Effective mass along ∇y from the ground state's density, in a centred rectangular lattice with plane group c2mm

In the infinite continuum, H = −∇² + (∇²√ρ)/√ρ has ground state √ρ, where

ρ = 1 + 0.4 C₁ − 0.15 C₂
C₁ = cos x cos y
C₂ = cos 2x

The coordinates are the phases of the reciprocal basis vectors, in which ∇² = ∂x² + 1.5∂y². For small k along ∇y the lowest band is φ|k|². Bound φ = m/m*, which is also a mean-field condensate's superfluid fraction at this density.

Bounds are rounded outwards (lower ones down, upper ones up). Percentages come from the printed numbers.

For periodic u, the state √ρ exp(iκ(y + u)) has energy κ²J, where J = ⟨ρ|∇(y + u)|²⟩ is a mean over the cell. The best u is exact to order κ², so φ = min J/1.5. Subdivision and a term-by-term estimate prove 0.45 ≤ ρ ≤ 1.29, so φ ≥ 0.45. By Cauchy–Schwarz, any conserved current also gives a lower bound. A uniform one gives φ ≥ 1/⟨1/ρ⟩ ≥ 0.93, and straight streamlines (Leggett) the mean of each line's harmonic mean, φ ≥ 0.95. At fixed y, ρ averages to 1, so no u(y) improves on φ ≤ 1.

Any u has a residual r = ∇·ρ∇(y + u), and correcting it would lower J by exactly ⟨r (−∇·ρ∇)⁻¹ r⟩. Replacing ρ there by its extremes puts the minimum between J − R/0.45 and J − R/1.29, where R = ⟨r (−∇²)⁻¹ r⟩. These four waves are needed, with −∇²f = tf:

wave | t | mean square
f₁ = cos x sin y | 2.5 | 1/4
f₂ = sin 2y | 6 | 1/2
f₃ = cos 2x sin 2y | 10 | 1/4
f₄ = cos 3x sin y | 10.5 | 1/4

∇y·∇C₁ = −1.5 f₁ and ∇y·∇C₂ = 0. So u = 0 has r = −0.6 f₁ and R = 0.6²×(1/4)/2.5 ≈ 0.03600, giving 0.946 ≤ φ ≤ 0.982, which gains nothing from below. Next vary u in f₁.

−∇·(C₁∇f₁) = (3/4) f₂ + (5/4) f₃
−∇·(C₂∇f₁) = (1/4) f₁ + (9/4) f₄

With coefficient c₁, J = 1.5 + 0.3 c₁ + 0.615625 c₁². Near its minimum, u = −0.24 f₁ has J ≈ 1.463460 and
r = −0.009 f₁ + 0.072 f₂ + 0.12 f₃ − 0.081 f₄.
Then R ≈ 0.000956 (45% from f₂, 38% from f₃, 16% from f₄ and the rest from f₁), so 0.97422 ≤ φ ≤ 0.97515. The best u has the symmetry of ∇y·∇ρ, and all such waves up to a cutoff give:

symmetrized waves in u | J/1.5 ≤ | φ ≥ | φ ≤ | width/(1 − φ) | time
1 with t ≤ 2.5 | 0.97564 | 0.97418 | 0.97513 | 3.8% | 0.8 ms
3 with t ≤ 10 | 0.97503 | 0.97464 | 0.97490 | 1.0% | 0.8 ms
7 with t ≤ 22.5 | 0.9748423 | 0.9748358 | 0.9748401 | 0.017% | 0.7 ms
16 with t ≤ 50.5 | 0.97483885 | 0.97483878 | 0.97483883 | 0.00020% | 0.7 ms

So 1.02581059 ≤ m*/m ≤ 1.02581065. Second order in ρ − 1 gives 1 − 0.03600/1.5, which is provably too high, by about 4.6% of 1 − φ. Along ∇x, φ lies in [0.9693, 0.9694], so that direction is heavier.

Changing the modulation gives:

ρ | second order | certified φ
1 + 0.2 C₁ − 0.075 C₂ | 0.9940 | [0.9939, 0.9940]
1 − 0.15 C₂ | 1 | 1
1 + 0.4 C₁ | 0.9760 | [0.9754, 0.9755]